Heat-bath dynamics of a solid-on-solid interface between two walls

Each site of an infinite chain has a height from 0 to 2. There may be no step of size 2. A configuration's weight has a factor 2 for each site of height 0. At rate 1 each site is redrawn given all the others. Bound the generator's gap Δ in equilibrium.

All bounds are rounded outwards (lower ones down, upper ones up). The percentage width comes from the printed bounds, as does the percentage after “at least”, which is rounded down.

Minus the generator is H = Σhᵢ, with projectors hᵢ = 1 − (conditional average over site i). In each context, with a dot for that site, the odds of 0:1:2 are
2:1:0 in 0·0 0·1 1·0
2:1:1 in 1·1
0:1:1 in 1·2 2·1 2·2
Elsewhere its value is forced.
The moves connect all fillings of 2 or more sites, so only constants are invariant.

Path coupling gives Δ ≥ κ if a one-site difference between two copies always heals faster, by κ, than it spreads. The same update rule extends to forbidden configurations, so the copies may pass through those. The difference heals at rate 1, and spreads at the total variation by which it shifts a neighbour's law. When the site beyond is 0, 1, 2, that is:
difference | either side | worst total
0/1 | 0, 1/4, 1/2 | 1
0/2 | 2/3, 2/3, 1/2 | 4/3
1/2 | 2/3, 1/2, 0 | 4/3
So κ = 1 − 4/3 = −1/3, which fails.

On 2 free sites (in parentheses) between fixed ones, the slowest blocks of H are
0(00,01,10,11,12)1 (and 1 more with this spectrum): [[8,−4,−4,0,0], [−8,12,0,−4,0], [−8,0,14,−3,−3], [0,−8,−6,17,−3], [0,0,−6,−3,9]]/12, characteristic polynomial x(x − 1)(x − 2)(6x² − 12x + 5), eigenvalues 0, (6 − √6)/6, 1, (6 + √6)/6, 2
0(01,11,12)2 (and 1 more with this spectrum): [[2,−2,0], [−4,7,−3], [0,−3,3]]/6, characteristic polynomial x(3x² − 6x + 2), eigenvalues 0, (3 − √3)/3, (3 + √3)/3
1(00,01,10,11,12,21,22)1: [[8,−4,−4,0,0,0,0], [−8,14,0,−3,0,−3,0], [−8,0,14,−3,−3,0,0], [0,−6,−6,18,−3,−3,0], [0,0,−6,−3,15,0,−6], [0,−6,0,−3,0,15,−6], [0,0,0,0,−6,−6,12]]/12, characteristic polynomial x(x − 2)²(12x² − 19x + 6)(12x² − 29x + 16), eigenvalues 0, (19 − √73)/24, (29 − √73)/24, (19 + √73)/24, (29 + √73)/24, …
1(01,11,12,21,22)2 (and 1 more with this spectrum): [[2,−1,0,−1,0], [−2,5,−2,−1,0], [0,−2,4,0,−2], [−2,−1,0,5,−2], [0,0,−2,−2,4]]/4, eigenvalues 0, 1/2, 1, 3/2, 2

A short certificate, checked exactly, is M = 0.5{h₁,h₂} + 0.5{h₂,h₃} + {h₁,h₃} + ΣᵢΣ_P aᵢ(P) Pᵢ ≥ 0, where h = ΣP, with one projector P for each context:
context | a₁, a₂, a₃ | 1 − Σa
0·0 | 0.15, 0.55, 0.15 | 0.15
0·1 | 0.18, 0.55, 0.12 | 0.15
1·0 | 0.1, 0.55, 0.2 | 0.15
1·1 | 0.26, 0.34, 0.25 | 0.15
1·2 | 0, 0.45, 0.4 | 0.15
2·1 | 0.4, 0.4, 0.05 | 0.15
2·2 | 0.1, 0.65, 0.1 | 0.15
The anticommutators have total weight 1 at each distance up to 2, as in H², and farther terms commute and have products ≥ 0. So the translates of M add up to at most H² − 0.15H, and Δ ≥ 0.15.

The transfer matrix on 0, 1, 2 is [[2,1,0], [2,1,1], [0,1,1]]. From x³ − 4x² + 2x + 2 = 0 its top eigenvalue is 3.170, with left vector (1, 0.5850, 0.2696) and right (1, 1.170, 0.5392). Unrounded, these give P(00) = 0.345, P(01) = 0.202, P(10) = 0.202, P(11) = 0.118, P(12) = 0.054, P(21) = 0.054, P(22) = 0.025.

Upper bounds. A test function Σₓe^(ikx)uₓ gives Δ ≤ f/S, its Dirichlet form over its variance, per site. Below, [w] is 1 where the string w occurs and 0 elsewhere. For u = height at k = 0, f sums probability × rate × |change|² over one direction of each move that contributes: 0(1→0)0 0.109 × 2/3 × 1; 0(1→0)1 0.0636 × 2/3 × 1; 1(1→0)0 0.0636 × 2/3 × 1; 1(1→0)1 0.0372 × 1/2 × 1; 1(2→0)1 0.0372 × 1/2 × 4; 1(2→1)1 0.0372 × 1/4 × 1; 1(2→1)2 0.0172 × 1/2 × 1; 2(2→1) 0.0251 × 1/2 × 1. S is the Fourier sum of the covariances at all distances, and both come from unrounded values. The best few distinct bounds from each length of string, with k the best multiple of π/2 or π/3 for each u:
u | mean | covariance at distance 0, 1, … | k | S | f | Δ ≤
height | 0.533 | 0.408, 0.152, 0.0653 | 0 | 0.933 | 0.281 | 0.302
[0] | 0.546 | 0.248, 0.0461, 0.0276 | 0 | 0.43052 | 0.19457 | 0.452
[2] | 0.0794 | 0.0731, 0.0187, 0.00950 | 0 | 0.1422 | 0.04902 | 0.345
[1] − [2] | 0.295 | 0.367, −0.0525, 0.00927 | π | 0.4927 | 0.3162 | 0.642
[12] | 0.0544 | 0.0514, −0.00296, 0.00245 | 0 | 0.05222 | 0.03187 | 0.611
[22] | 0.0251 | 0.0244, 0.00728, 0.00187 | 0 | 0.0459 | 0.0330 | 0.719
[012] | 0.0293 | 0.0285, −0.000860, −0.000860 | π | 0.029805 | 0.028337 | 0.951
[122] | 0.0172 | 0.0169, −0.000294, −0.000294 | 0 | 0.01635 | 0.01399 | 0.856
Optimizing u on 2, 3, 4, 5, 6 sites (4, 10, 24, 58, 140 parameters, 0.09 s) gives Δ ≤ 0.267, 0.2499, 0.2485, 0.2482, 0.2481 at k = 0.

Lower bounds. Let εₘ be the least nonzero level of m consecutive terms with the worst fixed boundary. Terms more than 1 apart commute, so their products are ≥ 0, and ‖h‖ ≤ 1. Squaring the block and adding its translates, as Knabe did, then gives Δ ≥ (mεₘ − 1)/(m − 1). Gosset and Mozgunov's weights j(m + 1 − j) on the terms give (28/27)(ε₆ − 3/28) at m = 6. More flexibly, a semidefinite program makes Σᵢⱼhᵢhⱼ/(m − |i − j|) − γΣhᵢ/m + Y⊗1 − 1⊗Y ≥ 0 on the block, where Y acts on the excited states of m − 1 terms, within each class of strings that they connect. Over all translates Y cancels and only distant products are missing, so H² ≥ γH and Δ ≥ γ.
m | largest matrix | εₘ ≥ | that boundary | Knabe | Gosset–Mozgunov | unknowns in Y | γ | seconds
2 | 7 | 0.4226 | 0…2 | none | none | 9 | fails (≈ −0.14) | 0.01
3 | 17 | 0.3448 | 1…1 | 0.0172 | 0.0622 | 79 | 0.193 | 0.04
4 | 41 | 0.3034 | 1…2 | 0.0712 | 0.123 | 528 | 0.234 | 0.1
5 | 99 | 0.2769 | 2…2 | 0.0961 | 0.146 | 3244 | 0.2434 | 6
6 | 239 | 0.2606 | 2…2 | 0.112 | 0.159 | – | not run | 0.07

What mattered at m = 4. Each version of that inequality is limited by a worst block state (uncertified), whose products at distance 0, 1, … add up to about the best γ, in units of its energy. With Y = 0 it has 14, 36, 36, 14% of its energy on successive terms (averaged over degenerate states), whereas Y forces equal shares.
version | % of its energy in the leading contexts | products by distance | γ
Y = 0 | 1·1: 49, 1·2: 10, 2·1: 10, 0·1: 9, the rest: 22 | 1.0000, −0.9507, 0.0386, 0.0003 | 0.0882
no products beyond distance 1 | 1·1: 49, 1·2: 11, 2·1: 11, 0·1: 10, the rest: 19 | 1.0000, −0.9255 | 0.0745
full | 1·1: 52, 1·2: 10, 2·1: 10, 0·1: 8, the rest: 20 | 1.000, −0.826, 0.054, 0.006 | 0.234

So 0.2434 ≤ Δ ≤ 0.2481, a width of 1.9% of the upper bound. The level ε₆ exceeds Δ by at least 5.0%.